Self-gravitating matter in 3D: 9 fermions (5 up, 4 down)

In the 3D continuum, with ħ = G = m = 1, 9 fermions (5 up, 4 down) have H = Σ pᵢ²/2 − Σ 1/rᵢⱼ, with 36 pairs. Bound the lowest energy E at zero total momentum.

Final and intermediate bounds are rounded outwards (lower ones down, upper ones up). Gaps come from the printed bounds.

1. Pairs. Since Σ pᵢ² = Σ (pᵢ − pⱼ)²/9, H is 2/9 of a sum over pairs of −∇² − 9/(2r), whose lowest even and odd levels are −81/16 and −81/64. Ignoring the Pauli principle, E ≥ −8·(81/16) = −40.5.
The swaps of internal states sum to at least the total content (column − row) of the Young diagram with rows 5, 4, which is 10 + 2 = 12. So on average at least 24 pairs are odd in space, and E ≥ −(2/9)(12·(81/16) + 24·(81/64)) = −20.25.

2. Each particle as a nucleus. Following Lévy-Leblond, H = Σᵢ Σⱼ (pⱼ²/16 − 1/(2rᵢⱼ)) over j ≠ i. For each i the other 8 are independent fermions with levels −1/n², where n = 1, 2, 3, … has 1, 4, 9, … orbitals.
For nine choices of i they fill the shells as 2, 6, and Σ 1/n² = 2 + 6/4 = 7/2.
So E ≥ −(9·(7/2)) = −31.5.

3. A determinant. Fill the unit oscillator's orbitals, labelled by Cartesian quanta: (0,0,0) (1,0,0) (0,1,0) (0,0,1) (2,0,0) for spin up; (0,0,0) (1,0,0) (0,1,0) (0,0,1) for spin down. The pair distribution follows from the form factors ⟨a|e^(ik·r)|b⟩, quoted without e^(−x/2), where x = k²/2. Each mode contributes the Laguerre polynomial Lₙ(y) on the diagonal, and the squared modulus (m!/n!)y^(n−m)[Lₘ^(n−m)(y)]² between m < n quanta, with y half the square of that component of k. The squared form factors between different orbitals average to x/3 for (0,0,0)(1,0,0), (0,0,0)(0,1,0), (0,0,0)(0,0,1); x²/10 for (0,0,0)(2,0,0); x²/15 for (1,0,0)(0,1,0), (1,0,0)(0,0,1), (0,1,0)(0,0,1); 2x/3 − 0.4x² + x³/14 for (1,0,0)(2,0,0); x³/70 for (0,1,0)(2,0,0), (0,0,1)(2,0,0).
Averaged over directions, the square of the diagonal form factors' sum is 81 − 48x + 139x²/15 − 24x³/35 + x⁴/36.
Exchange removes the sum of all squared moduli, 5 + 1.4x² − 3x³/35 + x⁴/36 (spin up) and 4 + x² (spin down).
Halving the rest, Σ⟨e^(ik·rᵢⱼ)⟩ = (36 − 24x + 103x²/30 − 0.3x³)e^(−x). By Fourier transformation, xʲe^(−x) adds to ⟨rˢ⟩ the Gaussian's value times (−s/2)(1 − s/2)…(j − 1 − s/2).
In Σ⟨1/rᵢⱼ⟩ the powers of x count as 1, 1/2, 3/4, 15/8 times √(2/π), which gives (36 − 12 + 2.575 − 9/16)·√(2/π) ≥ 20.754.
No particle can lose a quantum, so the centre of mass is in its ground state, and the relative motion has the oscillator energy 8 + 12 = 20, half of it kinetic.
The best dilation gives E ≤ −20.754²/40 ≤ −10.76. Jensen's inequality with Σ⟨rᵢⱼ²⟩ = 180 would have given only −36³/(180·40) = −6.48.

Result: −20.25 ≤ E ≤ −10.76. Relative to the trial state's total binding, 10.76, the gaps are 276% (pairs), 88.2% (even and odd pairs) and 193% (Lévy-Leblond). As bosons in one Gaussian, the 9 would reach −(36·√(2/π))²/24 ≤ −34.37, so the Pauli principle costs at least 14.12.

Second case. With ħ = G = m = 1, 9 fermions with 3, 2, 2 and 2 in four internal states have H = Σ pᵢ²/2 − Σ 1/rᵢⱼ, with 36 pairs.

1. Pairs. Since Σ pᵢ² = Σ (pᵢ − pⱼ)²/9, H is 2/9 of a sum over pairs of −∇² − 9/(2r), whose lowest even and odd levels are −81/16 and −81/64. Ignoring the Pauli principle, E ≥ −8·(81/16) = −40.5.
The swaps of internal states sum to at least the total content (column − row) of the Young diagram with rows 3, 2, 2, 2, which is 3 − 1 − 3 − 5 = −6. So on average at least 15 pairs are odd in space, and E ≥ −(2/9)(21·(81/16) + 15·(81/64)) = −891/32 ≥ −27.85.

2. Each particle as a nucleus. Following Lévy-Leblond, H = Σᵢ Σⱼ (pⱼ²/16 − 1/(2rᵢⱼ)) over j ≠ i. For each i the other 8 are independent fermions with levels −1/n², where n = 1, 2, 3, … has 1, 4, 9, … orbitals.
For nine choices of i they fill the shells as 4, 4, and Σ 1/n² = 4 + 4/4 = 5.
So E ≥ −(9·5) = −45.

3. A determinant. Fill the unit oscillator's orbitals, labelled by Cartesian quanta: (0,0,0) (1,0,0) (0,1,0) for one internal state; (0,0,0) (1,0,0) for three internal states. The squared form factors between different orbitals average to x/3 for (0,0,0)(1,0,0), (0,0,0)(0,1,0); x²/15 for (1,0,0)(0,1,0).
Averaged over directions, the square of the diagonal form factors' sum is 81 − 30x + 59x²/15.
Exchange removes the sum of all squared moduli, 3 + 8x²/15 (one internal state) and 2 + x²/5 (each of three internal states).
Halving the rest, Σ⟨e^(ik·rᵢⱼ)⟩ = (36 − 15x + 1.4x²)e^(−x).
In Σ⟨1/rᵢⱼ⟩ the powers of x count as 1, 1/2, 3/4 times √(2/π), which gives (36 − 15/2 + 1.05)·√(2/π) ≥ 23.577.
No particle can lose a quantum, so the centre of mass is in its ground state, and the relative motion has the oscillator energy 5 + 12 = 17, half of it kinetic.
The best dilation gives E ≤ −23.577²/34 ≤ −16.34. Jensen's inequality with Σ⟨rᵢⱼ²⟩ = 153 would have given only −36³/(153·34) ≤ −8.96.

Result: −27.85 ≤ E ≤ −16.34. Relative to the trial state's total binding, 16.34, the gaps are 148% (pairs), 70.4% (even and odd pairs) and 175% (Lévy-Leblond). As bosons in one Gaussian, the 9 would reach −(36·√(2/π))²/24 ≤ −34.37, so the Pauli principle costs at least 6.52.

Third case. With ħ = G = m = 1, 9 fermions with 2, 2, 2, 1, 1 and 1 in six internal states have H = Σ pᵢ²/2 − Σ 1/rᵢⱼ, with 36 pairs.

1. Pairs. Since Σ pᵢ² = Σ (pᵢ − pⱼ)²/9, H is 2/9 of a sum over pairs of −∇² − 9/(2r), whose lowest even and odd levels are −81/16 and −81/64. Ignoring the Pauli principle, E ≥ −8·(81/16) = −40.5.
The swaps of internal states sum to at least the total content (column − row) of the Young diagram with rows 2, 2, 2, 1, 1, 1, which is 1 − 1 − 3 − 3 − 4 − 5 = −15. So on average at least 21/2 pairs are odd in space, and E ≥ −(2/9)((51/2)(81/16) + (21/2)(81/64)) = −2025/64 ≥ −31.65.

2. Each particle as a nucleus. Following Lévy-Leblond, H = Σᵢ Σⱼ (pⱼ²/16 − 1/(2rᵢⱼ)) over j ≠ i. For each i the other 8 are independent fermions with levels −1/n², where n = 1, 2, 3, … has 1, 4, 9, … orbitals.
For six choices of i they fill the shells as 6, 2, and Σ 1/n² = 6 + 2/4 = 13/2.
For three choices of i they fill the shells as 5, 3, and Σ 1/n² = 5 + 3/4 = 23/4.
So E ≥ −(6·(13/2) + 3·(23/4)) = −56.25.

3. A determinant. Fill the unit oscillator's orbitals, labelled by Cartesian quanta: (0,0,0) (1,0,0) for three internal states; (0,0,0) for three internal states. The squared form factors between different orbitals average to x/3 for (0,0,0)(1,0,0).
Averaged over directions, the square of the diagonal form factors' sum is 81 − 18x + 1.8x².
Exchange removes the sum of all squared moduli, 2 + x²/5 (each of three internal states) and 1 (each of three internal states).
Halving the rest, Σ⟨e^(ik·rᵢⱼ)⟩ = (36 − 9x + 0.6x²)e^(−x).
In Σ⟨1/rᵢⱼ⟩ the powers of x count as 1, 1/2, 3/4 times √(2/π), which gives (36 − 9/2 + 0.45)·√(2/π) ≥ 25.492.
No particle can lose a quantum, so the centre of mass is in its ground state, and the relative motion has the oscillator energy 3 + 12 = 15, half of it kinetic.
The best dilation gives E ≤ −25.492²/30 ≤ −21.66. Jensen's inequality with Σ⟨rᵢⱼ²⟩ = 135 would have given only −36³/(135·30) = −11.52.

Result: −31.65 ≤ E ≤ −21.66. Relative to the trial state's total binding, 21.66, the gaps are 87.0% (pairs), 46.1% (even and odd pairs) and 160% (Lévy-Leblond). As bosons in one Gaussian, the 9 would reach −(36·√(2/π))²/24 ≤ −34.37, so the Pauli principle costs at least 2.72.